Pairing the squares of a quadratic Hamiltonian

A particle in the plane has coordinates x, y and momenta p, q, with [x, p] = [y, q] = i. Find the lowest energy E₀ of H = (p − 3y)² + (2x + q)² + (2x + y)² + (3x + 2y)².

E₀ is rounded down, and the product state's energy is rounded up. Percentages come from the rounded numbers as printed.

Number the squared operators in order, with [Lⱼ, Lₖ] = icⱼₖ. Then Lⱼ² + Lₖ² ≥ |cⱼₖ|, the difference being (Lⱼ ± iLₖ)†(Lⱼ ± iLₖ). The pairings give
  c₁₂ = −2 − 3 = −5 and c₃₄ = 0: H ≥ 5
  c₁₃ = −2 and c₄₂ = 2: H ≥ 4
  c₁₄ = −3 and c₂₃ = −1: H ≥ 4

Rotating L₂, L₃ and L₄ keeps H, and turns the first pairing's bound into n·(e ± b) for any unit vector n, where e and b are the two columns above. A rotation of all four makes two pairs that commute with each other, so the best n is sharp. Here e + b = (−5, 0, −4) and e − b = (−5, −4, −2), with squared lengths 41 and 45. So E₀ = 3√5 > 6.708.

With symmetrized products, H = 17x² + 16xy + 4xq + 14y² − 6yp + p² + q². The best centred product state has √(17·1) + √(14·1) = √14 + √17 < 7.865, which is 17% too high, while the best plain pairing, 5, is 25% too low.